Ground state of 6 logarithmic charges on the half-line x > −1 beside 2 fixed charges

6 classical unit charges move on the half-line x > −1, with the pair energy −ln|x − x′|. Each also has the energy U(x) = (1/2)x − ln|x + 1| − 3 ln|x|, from a uniform field, a charge 1 fixed at −1 and a charge 3 fixed at 0. Find the lowest energy E₀, and how many charges lie on each side of 0.

Bounds, including the cost of any other n, are rounded outwards (lower ones down, upper ones up). Gaps come from the printed bounds.

With the order fixed, and the number n of charges left of 0, every term is convex, so the energy lies above its tangent plane and a stationary point is that sector's minimum. Following Stieltjes, let y = Π(x − x_i). The force on x_i from the other mobile charges is y″/(2y′), and must equal U′ = 1/2 − 1/(x + 1) − 3/x. So (x² + x)y″ + (−x² + 7x + 6)y′ vanishes at all 6 zeros of y, and is a multiple of y. The leading power fixes the factor as −6x + λ, with λ still free.

Moving −6xy to the left leaves a tridiagonal eigenvalue problem for λ:
1 ↦ 6x
x ↦ 5x² + 7x + 6
x² ↦ 4x³ + 16x² + 14x
x³ ↦ 3x⁴ + 27x³ + 24x²
x⁴ ↦ 2x⁵ + 40x⁴ + 36x³
x⁵ ↦ x⁶ + 55x⁵ + 50x⁴
x⁶ ↦ 72x⁶ + 66x⁵
The leading minors of λ minus this matrix, by the three-term recursion, are
λ
λ² − 7λ − 36
λ³ − 23λ² + 6λ + 576
λ⁴ − 50λ³ + 531λ² + 1086λ − 12096
λ⁵ − 90λ⁴ + 2423λ³ − 17670λ² − 56184λ + 421632
λ⁶ − 145λ⁵ + 7273λ⁴ − 145935λ³ + 862566λ² + 3403152λ − 21980160
λ⁷ − 217λ⁶ + 17647λ⁵ − 663651λ⁴ + 11209968λ³ − 57535380λ² − 263298960λ + 1554743808

The last has 7 real roots. Each gives a y with a different n, as isolating its zeros in interval arithmetic shows, so every sector is covered. Σx and E use the unrounded zeros.
λ | Σx | zeros | n | E, at least
−4.693 | 76.693 | 3.021, 5.694, 9.068, 13.352, 18.908, 26.65 | 0 | −50.700432
4.451 | 67.549 | −0.79, 4.501, 7.982, 12.311, 17.893, 25.652 | 1 | −47.8832
15.023 | 56.977 | −0.871, −0.587, 6.46, 10.955, 16.609, 24.411 | 2 | −40.8053
27.335 | 44.665 | −0.911, −0.713, −0.439, 9.012, 14.903, 22.814 | 3 | −29.3086
41.521 | 30.479 | −0.934, −0.786, −0.577, −0.336, 12.434, 20.678 | 4 | −13.1013
57.641 | 14.359 | −0.949, −0.834, −0.668, −0.47, −0.264, 17.544 | 5 | 8.1727
75.722 | −3.722 | −0.959, −0.867, −0.731, −0.566, −0.387, −0.212 | 6 | 34.9567
Each sector attains its E, so −50.700432 ≤ E₀ ≤ −50.700431, with n = 0. Any other n costs at least 2.8 more. For n = 0, y ≈ x⁶ − 76.69x⁵ + 2256x⁴ − 32331x³ + 235900x² − 821000x + 1050000.

Cluster bounds, for comparison. Averaging over all subsets of m charges, E is 30/(m(m − 1)) times the mean energy of a subset in the weaker field tU, with t = (m − 1)/5. The same equation gives a subset's minimum. The last column is the gap per pair, relative to the unit coupling.
m | t | best positions | minimum | factor | lower bound | gap
2 | 1/5 | 4.721, 20.838 | −3.94281 | 15 | −59.143 | 56%
3 | 2/5 | 3.886, 11.06, 23.397 | −10.98972 | 5 | −54.949 | 28%
4 | 3/5 | 3.464, 8.04, 14.733, 24.888 | −21.15389 | 5/2 | −52.885 | 15%
5 | 4/5 | 3.203, 6.569, 11.076, 17.159, 25.902 | −34.39862 | 3/2 | −51.598 | 6.0%